Casimir inequalities for a spin-½ Heisenberg strip with four sites and four triangles per cell

Each cell n ∈ ℤ has spins aₙ, bₙ, cₙ and dₙ of length ½ (ħ = 1), and

H = Σₙ [aₙ·bₙ + bₙ·cₙ + aₙ·cₙ + aₙ·dₙ + dₙ·cₙ₊₁ + cₙ·dₙ + dₙ·aₙ₊₁ + cₙ·aₙ₊₁].

Bound the ground-state energy per cell, e, in exact rationals by adding angular momenta.

Bounds and percentage ranges are rounded outwards (lower ends down, upper ends up), but a fraction's decimal after ≈ is rounded to the nearest. The gap and percentages come from the printed bounds.

Averaged over n, let x = ⟨aₙ·bₙ + bₙ·cₙ⟩/2, y = ⟨aₙ·cₙ⟩, z = ⟨aₙ·dₙ + dₙ·cₙ₊₁⟩/2, u = ⟨cₙ·dₙ + dₙ·aₙ₊₁⟩/2 and v = ⟨cₙ·aₙ₊₁⟩, so that e = 2x + y + 2z + 2u + v. A block here is two groups of spins, with one coupling inside each and one between them. The pairs in a group of total length A add up to [A(A + 1) − Σs(s + 1)]/2, and groups of lengths A ≥ B have a scalar product in [−B(A + 1), AB]. A block's lowest level, averaged over its images under the lattice's symmetries, is a linear inequality on the means, and a linear program combines these.

Single bonds give x ≥ −3/4, y ≥ −3/4, z ≥ −3/4, u ≥ −3/4 and v ≥ −3/4, so e ≥ −3/2 − 3/4 − 3/2 − 3/2 − 3/4 = −6.

Blocks of three spins:
- (a₁ + b₁ + c₁)² ≥ 3/4 (spin ½ or more) puts its three pairs' sum at or above (3/4 − 3×3/4)/2, so 2x + y ≥ −3/4 (the last optimum had −9/4).
- d₁·(a₁ + c₂) ≥ −½×(1 + 1), so z ≥ −1/2 (was −3/4).
- (c₁ + d₁ + a₂)² ≥ 3/4 (spin ½ or more) puts its three pairs' sum at or above (3/4 − 3×3/4)/2, so 2u + v ≥ −3/4 (was −9/4).
Then e = (2x + y) + 2z + (2u + v) ≥ −3/4 − 1 − 3/4 = −5/2 = −2.5. An optimal point is x = −1/2, y = 1/4, z = −1/2, u = −1/8, v = −1/2. Such blocks of four, five or six gain nothing in x, y, z, u and v alone.

Bring in the uncoupled p = ⟨aₙ·aₙ₊₁ + cₙ·cₙ₊₁⟩/2 and q = ⟨aₙ·cₙ₊₁⟩, which must cancel in the end:
- a₂·(c₁ + b₂ + d₂) ≥ −½×(3/2 + 1), so x + z + v ≥ −5/4 (was −3/2).
- With a₁ + c₁ + a₂ + c₂ of length 0, 1 or 2, 4 d₁·(a₁ + c₁ + a₂ + c₂) + a₁·c₁ + a₁·a₂ + a₁·c₂ + c₁·a₂ + c₁·c₂ + a₂·c₂ is at least 0 − 3/2 = −3/2, −4 − 1/2 = −9/2 or −6 + 3/2 = −9/2, so 2y + 8z + 8u + v + 2p + q ≥ −9/2.
- With c₁ + a₂ of length 0 or 1, −2 a₁·(c₁ + a₂) + c₁·a₂ is at least 0 − 3/4 = −3/4 or −1 + 1/4 = −3/4, so −2y + v − 2p ≥ −3/4.
- With a₁ + c₁ of length 0 or 1, −2 c₂·(a₁ + c₁) + a₁·c₁ is at least 0 − 3/4 = −3/4 or −1 + 1/4 = −3/4, so y − 2p − 2q ≥ −3/4.
- a₁·c₂ ≤ ½×½, so q ≤ 1/4.
Then e = (10/13)(2x + y) + (6/13)(x + z + v) + (5/26)(2y + 8z + 8u + v + 2p + q) + (3/26)(−2y + v − 2p) + (1/13)(y − 2p − 2q) + (3/13)(2u + v) − (1/26)q ≥ −15/26 − 15/26 − 45/52 − 9/104 − 3/52 − 9/52 − 1/104 = −61/26 ≈ −2.3462. An optimal point is x = −5/13, y = 1/52, z = −11/26, u = −2/13, v = −23/52, p = 7/52, q = 1/4.

Bring in the uncoupled r = ⟨bₙ·aₙ₊₁ + cₙ·bₙ₊₁⟩/2, which must cancel in the end:
- With c₁ + a₂ of length 0 or 1, 2 (c₁ + a₂)·(b₁ + d₁ + b₂) + 5 c₁·a₂ is at least 0 − 15/4 = −15/4 or −5 + 5/4 = −15/4, so 4x + 4u + 5v + 4r ≥ −15/4.
- With a₁ + b₁ of length 0 or 1, −2 a₂·(a₁ + b₁) + a₁·b₁ is at least 0 − 3/4 = −3/4 or −1 + 1/4 = −3/4, so x − 2p − 2r ≥ −3/4.
Then e = (19/34)(2x + y) + (6/17)(x + z + v) + (3/34)(4x + 4u + 5v + 4r) + (3/17)(x − 2p − 2r) + (7/34)(2y + 8z + 8u + v + 2p + q) + (1/34)(y − 2p − 2q) − (5/34)q ≥ −57/136 − 15/34 − 45/136 − 9/68 − 63/68 − 3/136 − 5/136 = −157/68 ≈ −2.3088. An optimal point is x = −27/68, y = 3/68, z = −33/68, u = −15/136, v = −25/68, p = 5/34, q = 1/4, r = 1/34.

All two-group blocks of up to six among seven consecutive spins (ordered a₁, b₁, c₁, d₁, a₂, …), with 15 unknowns, give e ≥ −429/193 ≈ −2.2228 from 12 inequalities, a separate certificate that is not printed. The uncoupled p, q and r were picked with hindsight, by trying subsets of the means in this program's certificate.

From above, take products of blocks in which two groups at full length are coupled to their least total spin. The projection theorem gives the moments, and a bond between blocks has their product. Periods of 1 and 2 cells were searched.
- Single spins, repeated every cell: point a₁, c₁ up and b₁, d₁ down. Then x = −1/4, y = 1/4, z = −1/4, u = −1/4 and v = 1/4, so e ≤ −1.
- Pairs, repeated every cell: couple a₁ with b₁ to a singlet, so that ⟨a₁·b₁⟩ = −3/4; likewise c₁ with d₁. Then x = (−3/4 + 0)/2 = −3/8, y = 0, z = 0, u = (−3/4 + 0)/2 = −3/8 and v = 0, so e ≤ −3/2 = −1.5.
- Up to four spins, repeated every cell: couple a₁ + c₁ (spin 1) with b₁ + d₁ (spin 1) to a singlet, so that, for example, ⟨a₁·b₁⟩ = −1/2. Then x = −1/2, y = 1/4, z = (−1/2 + 0)/2 = −1/4, u = (−1/2 + 0)/2 = −1/4 and v = 0, so e ≤ −7/4 = −1.75.

Numerically, locally translation-invariant density matrices on 11 spins certify e ≥ −2.000 (0.9 s for the best cluster tried), and a matrix-product state of bond dimension 32 certifies e ≤ −1.956 (1 s). The gap between the rational bounds −429/193 (from all two-group blocks) and −7/4 is 0.473, about 24% of |e| ≈ 1.956. By the numerical bounds, the rational lower bound's own error is 47 to 57% of that gap.

The matrix-product state has x = −0.424, y = 0.163, z = −0.375, u = −0.212, v = −0.096, p = 0.093, q = 0.153 and r = 0.003 (uncertified). Its excess over −157/68 is the sum of each inequality's slack times its multiplier:

inequality | slack | multiplier | product
2x + y ≥ −3/4 | 0.065 | 19/34 | 0.036
x + z + v ≥ −5/4 | 0.355 | 6/17 | 0.125
4x + 4u + 5v + 4r ≥ −15/4 | 0.738 | 3/34 | 0.065
x − 2p − 2r ≥ −3/4 | 0.134 | 3/17 | 0.024
2y + 8z + 8u + v + 2p + q ≥ −9/2 | 0.373 | 7/34 | 0.077
y − 2p − 2q ≥ −3/4 | 0.421 | 1/34 | 0.012
q ≤ 1/4 | 0.097 | 5/34 | 0.014

These products, from the rounded means, add up to 0.353.

With coupling J on the v bonds, e = 2x + y + 2z + 2u + Jv. Keep to coupled pairs. Other blocks then matter too:
- d₁·(a₁ + c₁ + a₂ + c₂) ≥ −½×(2 + 1), so z + u ≥ −3/4.
- d₁·(a₁ + c₁ + c₂) ≥ −½×(3/2 + 1), so 2z + u ≥ −5/4.
- With a₂ + c₂ of length 0 or 1, 2 (a₂ + c₂)·(d₁ + b₂ + d₂) + 5 a₂·c₂ is at least 0 − 15/4 = −15/4 or −5 + 5/4 = −15/4, so 4x + 5y + 4z + 4u ≥ −15/4.
- a₂·(c₁ + d₂) ≥ −½×(1 + 1), so z + v ≥ −1.

J | optimal x, y, z, u, v | e ≥
0 to 9/5 | −1/2, 1/4, −1/2, −1/4, −1/4 | −9/4 − (1/4)J
9/5 to 3 | −1/4, −1/4, −1/3, −1/24, −2/3 | −3/2 − (2/3)J
3 to 4 | −1/4, −1/4, −1/4, 0, −3/4 | −5/4 − (3/4)J